The hyperfine ground state of a copper complex with 19 nuclei

A spin 1/2, S₁, has H = Σ A S₁·I (model values, MHz) with 1 × ⁶³Cu (I = 3/2, A = 40), 4 × ³⁵Cl (I = 3/2, A = 10), 4 × ³⁵Cl (I = 3/2, A = 6), 8 × ³¹P (I = 1/2, A = −1) and 2 × ¹⁴N (I = 1, A = −5). Bound the lowest energy E₀.

Bounds are rounded outwards (lower ones down, upper ones up), term by term in the sums for δ. Errors come from the printed bounds.

E₀ is at least the sum of the minima of H's parts, and for spins a ≤ b a dot product lies between −a(b+1) and ab. Nucleus by nucleus, E₀ ≥ −40×(1/2)×(3/2 + 1) − 4×10×(1/2)×(3/2 + 1) − 4×6×(1/2)×(3/2 + 1) − 8×1×(1/2)×(1/2) − 2×5×(1/2)×1 = −137.

Call the groups' total spins S₂ to S₆. A star of bonds has no sign problem, so by Perron–Frobenius the ground state has each at its largest size, K = 3/2 for S₂, 4×3/2 = 6 for S₃, 4×3/2 = 6 for S₄, 8×1/2 = 4 for S₅ and 2×1 = 2 for S₆. Lieb–Mattis gives its total spin, S = |3/2 + 6 + 6 − 4 − 2 − 1/2| = 7. The collinear state gives E₀ ≤ −(1/2)×(40×3/2 + 10×6 + 6×6 + 1×4 + 5×2) = −85, and group by group E₀ ≥ −40×(1/2)×(3/2 + 1) − 10×(1/2)×(6 + 1) − 6×(1/2)×(6 + 1) − 1×(1/2)×4 − 5×(1/2)×2 = −113.

Slice the couplings into nested layers, each with one coupling to a sum of spins S(…):
  30 S₁·S₂ ≥ −30×(1/2)×(3/2 + 1) = −37.5
  4 S₁·S(2,3) ≥ −4×(1/2)×(15/2 + 1) = −17
  6 S₁·S(2,3,4) ≥ −6×(1/2)×(27/2 + 1) = −43.5
  −S₁·S₅ ≥ −1×(1/2)×4 = −2
  −5 S₁·S₆ ≥ −5×(1/2)×2 = −5
So E₀ ≥ −105.

The negative couplings give at least −7, and the positive ones can be treated better. For spin 1/2 and A > 0 the ground state has every group up and the central spin down, mixed with single flip-flops. Its energy is −ΣAK/2 − δ, where the secular equation reads δ = Σ A²K/(2ΣAK + 2δ − A). Here 2ΣAK = 312 and A²K = 40²×3/2 = 2400, 10²×6 = 600, 6²×6 = 216. The right side falls with δ, so upper and lower bounds alternate, starting from half the largest A:
  δ ≤ 20 gives δ ≥ 2400/312 + 600/342 + 216/346 ≥ 7.69 + 1.75 + 0.62 = 10.06
  δ ≥ 10.06 gives δ ≤ 2400/292.12 + 600/322.12 + 216/326.12 ≤ 8.22 + 1.87 + 0.67 = 10.76
  δ ≤ 10.76 gives δ ≥ 2400/293.52 + 600/323.52 + 216/327.52 ≥ 8.176 + 1.854 + 0.659 = 10.689
  δ ≥ 10.689 gives δ ≤ 2400/293.378 + 600/323.378 + 216/327.378 ≤ 8.181 + 1.856 + 0.66 = 10.697
So E₀ ≥ −7 − (312/4 + 10.697) = −95.697.

From above, couple spins of sizes a and b to c (a ⊗ b → c), step by step. In a coupled state Sᵢ acts as gᵢS(X) (projection theorem), with g = 1 at first. Joining X to Y adds the energy G times the product S(X)·S(Y), where G = Σ A gᵢgⱼ over the bonds between them:
  Align S(1,5,6) to 13/2: g = 1/13 for spin 1/2, 4/13 for spin 2 and 8/13 for spin 4, inner bonds −1×2 − 5×1 = −7.
  Align S(3,4) to 12: g = 1/2.
  S(1,5,6) with S₂, 13/2 ⊗ 3/2 → 5: product (30 − 48.75 − 3.75)/2 = −11.25, G = 40×(1/13) = 40/13, energy −450/13; g scales by (48.75 − 11.25)/30 = 5/4 and −1/4.
  S(1,2,5,6) with S(3,4), 5 ⊗ 12 → 7: product (56 − 30 − 156)/2 = −65, G = 10×(5/52)×(1/2) + 6×(5/52)×(1/2) = 10/13, energy −50.
So E₀ ≤ −7 − 450/13 − 50 = −1191/13, with S = 7.

Diagonalizing 2164 states certifies −95.305 ≤ E₀ ≤ −95.304 MHz. Measured from the upper end, and relative to the 10.304 that it gains below the collinear state, the errors are 405% for nuclei, 172% for groups, 94% for layers, 3.8% for δ and 36% for the coupled state. At total Sᶻ = 7, ⟨Sᶻ⟩ ≈ −0.411 for S₁, 1.352 for S₂, 5.629 for S₃, 5.676 for S₄, −3.500 for S₅ and −1.747 for S₆, which add up to it apart from rounding.